Spin conditions in density-matrix bounds: NS⁻ at 2.7 Å, (8e, 6o)

The bond is stretched from 1.61 to 2.7 Å. H is the Coulomb Hamiltonian of 8 electrons in the 6 natural orbitals of a CASSCF/cc-pVDZ solution, averaged equally over ³A₂ and ¹A₁, with 8 inner orbitals (6 a₁, 1 b₁, 1 b₂) kept full. This finite model is defined by its integrals in double precision, and its lower bounds say nothing about the continuum.

Orbitals (C2v labels; main atomic weights):
1 (b₁), 2 (b₂): S 3pπ
3 (a₁): σ; S 3p 54%, N 2p 46%
4 (b₁), 5 (b₂): N 2pπ
6 (a₁): σ*; N 2p 53%, S 3p 46%

The determinant Φ with occupations |222110⟩ and unpaired spins up lies at −451.7669 hartree. E is H's lowest triplet eigenvalue, in millihartree (mEh) from there, and −E will be called the correlation energy. How much does each way of imposing the spin tighten the lower bound, and can the bounds order the triplet and the singlet of this H?

Energy bounds are rounded outwards (lower ones down, upper ones up). The gaps and percentages that follow come from the printed numbers.

⟨H⟩ is linear in the one- and two-electron density matrices (the moments), so its minimum under conditions that every state obeys is a lower bound, here certified in interval arithmetic. The minimizing moments are called the optimum. With annihilators a, occupations n = a†a and their total N, ⟨B†B⟩ ≥ 0 for any linear combination B of monomials aa (D), a†a† (Q) or a†a (G). For aaa (T1) or a†aa (T2), the three-electron terms cancel in ⟨B†B + BB†⟩ ≥ 0. T2′ is ⟨B†B + CC†⟩ ≥ 0, where C is of type a†aa and B adds single annihilators to it.

Full CI (28 ³A₂ functions) gives a state Ψ with the leading weights |222110⟩ 0.643, |221111⟩ 0.189, |220112⟩ 0.140, |121211⟩ 0.0065, |211121⟩ 0.0065, |122210⟩ 0.0042 and occupations 1.985, 1.985, 1.507, 1.014, 1.014, 0.495. Ψ proves E ≤ −136.322 and is numerically exact, so a lower bound's gap to that is its own slack. The lowest singlet (¹A₁, led by |222200⟩ 0.345, |222020⟩ 0.345) is at most −55.220 and the lowest quintet (⁵B₁, led by |212111⟩ 0.795, |211112⟩ 0.188) is at most −113.2.

With only ⟨X(N − 8)⟩ = 0, for X = 1 or a†a, every spin is admitted. ⟨X(S_z − 1)⟩ = 0 admits every S ≥ 1. ⟨S²⟩ = 2 on spin-averaged moments admits mixtures, such as 2/3 singlet and 1/3 quintet (2/3×0 + 1/3×6 = 2). Those trial states give 2/3×(−55.220) + 1/3×(−113.2) ≈ −74.5, which is above E, so this mixture does no harm. One can also fix ⟨S²⟩ together with any S_z of the triplet. In the top component, S_z = 1, which is Ψ's and has 5 ↑ and 3 ↓ electrons, ⟨S₋S₊⟩ = 2 − 1×2 = 0, so ⟨XS₊⟩ = 0 as well.

Lower bounds on E, with gaps over the correlation energy:
imposed | moments | DQG | DQG+T1 | DQG+T1+T2′ | seconds | ⟨S²⟩ at DQG
no spin | 120 | −147.53 (8.2%) | −144.94 (6.3%) | −138.70 (1.7%) | 0.08/0.1/0.4 | 1.90
S², averaged | 120 | −147.45 (8.2%) | −144.69 (6.1%) | −138.70 (1.7%) | 0.09/0.1/0.4 | 2.00
S_z = 1 alone | 276 | −140.33 (2.9%) | −138.275 (1.4%) | −136.618 (0.22%) | 0.2/0.3/1.6 | 2.20
S², S_z = 0 | 276 | −146.48 (7.5%) | −142.47 (4.5%) | −138.54 (1.6%) | 0.2/0.3/1.3 | 2.00
S², S_z = 1, S₊ | 276 | −139.41 (2.3%) | −137.777 (1.1%) | −136.356 (0.025%) | 0.2/0.3/1.4 | 2.00

The top component closes 72% of the averaged DQG gap.

With S_z = 1 alone, the DQG optimum breaks ⟨XS₊⟩ = 0 for X = a†₄↓a₄↑.
term of XS₊ | Ψ | that optimum
a†₁↑a†₄↓a₄↑a₁↓ | 0.000 | −0.001
a†₂↑a†₄↓a₄↑a₂↓ | 0.001 | 0.001
a†₃↑a†₄↓a₄↑a₃↓ | −0.066 | −0.050
n₄↓ − n₄↑n₄↓ | 0.040 | 0.065
a†₄↓a†₅↑a₅↓a₄↑ | 0.040 | 0.062
a†₄↓a†₆↑a₆↓a₄↑ | −0.015 | 0.006
sum | 0.000 | 0.083

Even in the top component, the DQG optimum violates T1, for example on orbitals 3 [σ] and 6 [σ*]. Take B₁ = a₆↓a₆↑a₃↓ and B₂ = a₆↓a₃↓a₃↑ (braces are anticommutators).
rounded mean of | Ψ | DQG
{B₁†, B₁} = n₃↓n₆↑n₆↓ + (1−n₃↓)(1−n₆↑)(1−n₆↓) = 1 − n₃↓ − n₆↑ − n₆↓ + n₃↓n₆↑ + n₃↓n₆↓ + n₆↑n₆↓ | 0.0009 | 0.0034
{B₂†, B₂} = n₃↑n₃↓n₆↓ + (1−n₃↑)(1−n₃↓)(1−n₆↓) | 0.0009 | 0.0032
{B₁†, B₂} = −[n₃↓n₆↓ − (1−n₃↓)(1−n₆↓)]a†₆↑a₃↑ = (1 − n₃↓ − n₆↓)a†₆↑a₃↑ | 0.0000 | 0.0065
In the last column the cross term's size exceeds the Cauchy–Schwarz limit √(0.0034×0.0032) = 0.0033. For B = B₁ − B₂, ⟨B†B + BB†⟩ = 0.0034 + 0.0032 − 2×0.0065 = −0.0064, against 0.0018 in Ψ. Alone, this 2×2 block gives E ≥ −139.33, closing 2.6% of the gap.

There too, the DQG optimum violates T2, for example on orbitals 1 [S 3pπ] and 5 [N 2pπ]. For B = a†₁↓a₅↓a₅↑, {B†, B} = (1−n₁↓)n₅↑n₅↓ + n₁↓(1−n₅↑)(1−n₅↓) = n₁↓ − n₁↓n₅↑ − n₁↓n₅↓ + n₅↑n₅↓ has the mean 0.0003 in Ψ, but −0.0017 in that optimum. Alone, this inequality gains next to nothing.

With averaged moments, the DQG optimum violates T1, for example on orbitals 3 [σ] and 6 [σ*]. For B = a₆↓a₆↑a₃↑, {B†, B} = n₃↑n₆↑n₆↓ + (1−n₃↑)(1−n₆↑)(1−n₆↓) = 1 − n₃↑ − n₆↑ − n₆↓ + n₃↑n₆↑ + n₃↑n₆↓ + n₆↑n₆↓ has the mean 0.001 in the averaged Ψ, but −0.015 in that optimum.

The singlet is bounded with averaged moments and ⟨S²⟩ = 0. With the top component's bounds and the two trial energies, that encloses its height above the triplet.
conditions | singlet ≥ | at least | at most
DQG | −76.2 | −76.2 − (−136.322) = 60.122 | −55.220 − (−139.41) = 84.190
DQG+T1 | −74.26 | −74.26 − (−136.322) = 62.062 | −55.220 − (−137.777) = 82.557
DQG+T1+T2′ | −67.98 | −67.98 − (−136.322) = 68.342 | −55.220 − (−136.356) = 81.136
DQG proves that the triplet is the lower of the two in these orbitals, and the last rung pins the splitting to a width of 12.794, or 16% of the trial energies' difference.